A one-dimensional complex A₂BC with contact forces

The real line holds two bosons A of mass 1 and charge −1, one particle B of mass 5 and charge −1 and one particle C of mass 1 and charge 4. H = Σpᵢ²/2mᵢ + Σgᵢⱼδ(xᵢ − xⱼ) over six pairs (ħ = 1), with the charges' products g(AA) = 1, g(AB) = 1, g(AC) = −4 and g(BC) = −4. Is A₂BC stable, and where is the bottom E of its spectrum?

Decimal bounds, including those on the margin of stability, are rounded outwards (lower ones down, upper ones up). Percentages come from the printed bounds.

A pair of reduced mass μ has the cusp exp(−κ|x|), with κ = −μg: κ(AA) = −1 × 1/2 = −1/2, κ(AB) = −1 × 5/6 = −5/6, κ(AC) = 4 × 1/2 = 2 and κ(BC) = 4 × 5/6 = 10/3. So AC is bound at −½ × 2 × 4 = −4 and BC is bound at −½ × 10/3 × 4 = −20/3.

Hall–Post: the internal kinetic energy is the sum of the pairs' relative ones with weights (mᵢ + mⱼ)/8, and each weight divides that pair's energy. Dropping the AA and AB repulsion leaves E ≥ −2 × 4/(1/4) − (20/3)/(3/4) = −368/9 ≥ −40.8889.

Barta: E is at least the least Hψ/ψ of any positive ψ. The product ψ of the six cusps cancels every δ, and decays in each gap at the rate a = Σκ of the pairs spanning it. With vᵢ = −∂ᵢ ln ψ/mᵢ, the six orderings up to reflection have
ordering | a | v | Hψ/ψ = −Σ½mv² | probability
AABC | 2/3, 7/3, 22/3 | −2/3, −5/3, −1, 22/3 | −2/9 − 25/18 − 5/2 − 242/9 = −31 | 5/76
AACB | 2/3, 7/3, 5/3 | −2/3, −5/3, 2/3, 1/3 | −2/9 − 25/18 − 2/9 − 5/18 = −19/9 | 11/38
ABAC | 2/3, 4, 22/3 | −2/3, −2/3, −10/3, 22/3 | −2/9 − 10/9 − 50/9 − 242/9 = −304/9 | 35/912
ABCA | 2/3, 4, 2/3 | −2/3, −2/3, 10/3, 2/3 | −2/9 − 10/9 − 50/9 − 2/9 = −64/9 | 385/912
ACAB | 2/3, 4, 5/3 | −2/3, −10/3, 7/3, 1/3 | −2/9 − 50/9 − 49/18 − 5/18 = −79/9 | 77/456
BAAC | 5/3, 4, 22/3 | −1/3, −7/3, −10/3, 22/3 | −5/18 − 49/18 − 50/9 − 242/9 = −319/9 | 7/456
The least value, in BAAC, proves E ≥ −319/9 ≥ −35.4445. The probabilities go as 1/Πa, and averaging gives E ≤ −6139/684 ≤ −8.9751.

The v need not be a gradient. Squaring ∂ᵢ + mᵢvᵢ proves E ≥ −max Σ½mv² whenever the separation speeds of two neighbours, before and after their exchange, add up to at least −2g: −2 for AA, −2 for AB, 8 for AC and 8 for BC. The optimum rounds to this, with v reversed and negated in mirror images.
ordering | v | Σ½mv²
AABC | −0.36, −1.36, −0.66, 4.98 | 14.4788
AACB | −2.48, −3.48, −0.97, 1.39 | 14.4311
ABAC | 0, −0.29, −2.99, 4.42 | 14.4485
ABCA | −1.44, −1.02, 2.98, 3.57 | 14.45045
ACAB | −3.45, −2.48, 3.01, 0.59 | 14.42675
BAAC | 0, −1.68, −2.68, 4.35 | 14.46365
In ABCA, for instance, AB has 0.42 − 2.42 = −2 with BACA, BC has 4 + 4 = 8 with ACBA and CA has 0.59 + 7.41 = 8 with ABAC. Hence E ≥ −14.4788.

For an upper bound, let the rate in a gap depend freely on the two groups that it separates: a = 1.9 for A–ABC, 3.8 for B–A₂C, 5.9 for C–A₂B, 3.8 for A₂–BC and 5 for AB–AC.
ordering | probability | v | Σ½mv² | contacts Σga
AABC | 0.1383 | −1.9, −1.9, −0.42, 5.9 | 21.46 | 1.9 + 3.8 − 23.6 = −17.9
AACB | 0.2147 | −1.9, −1.9, 0, 0.76 | 5.054 | 1.9 − 15.2 − 15.2 = −28.5
ABAC | 0.1051 | −1.9, −0.62, −0.9, 5.9 | 20.58 | 1.9 + 5 − 23.6 = −16.7
ABCA | 0.3263 | −1.9, −0.62, 3.1, 1.9 | 9.376 | 1.9 − 20 − 7.6 = −25.7
ACAB | 0.1631 | −1.9, −3.1, 1.2, 0.76 | 8.774 | −7.6 − 20 + 3.8 = −23.8
BAAC | 0.0525 | −0.76, −1.2, −0.9, 5.9 | 19.97 | 3.8 + 5 − 23.6 = −14.8
The unrounded entries give E ≤ −11.6403, and sums of 3, 8 and 24 such functions, with identical particles told apart and then symmetrized, give −11.9427, −12.2740 and −12.3675 (1.1 s).

Against E ≤ −12.3675, relative gaps are 231% for Hall–Post, 187% for Barta and 17% for the unrounded v, whose bound is −14.4509 (20 ms). Dropping the AA repulsion lowers that to −15.189. Dropping the AB repulsion lowers that to −16.512. Uncertified, the optimum's multipliers (and the trial state) give probability 0.259 (0.317) to ABCA, 0.127 (0.189) to AACB and 0.177 (0.160) to AABC, the trial state's three likeliest orderings, while ⟨δ⟩ is 0.55 (0.86) for AA, 0.67 (1.20) for AB, 2.12 (1.83) for AC and 3.46 (3.31) for BC.

The same bound on the fragments gives thresholds of at least −10.9203 for A + ABC, at least −7.6951 for B + A₂C, −20/3 for A₂ + BC, −4 for AB + AC and 0 for C + A₂B. So A₂BC is stable, by at least 1.4472, or about 12% of |E|.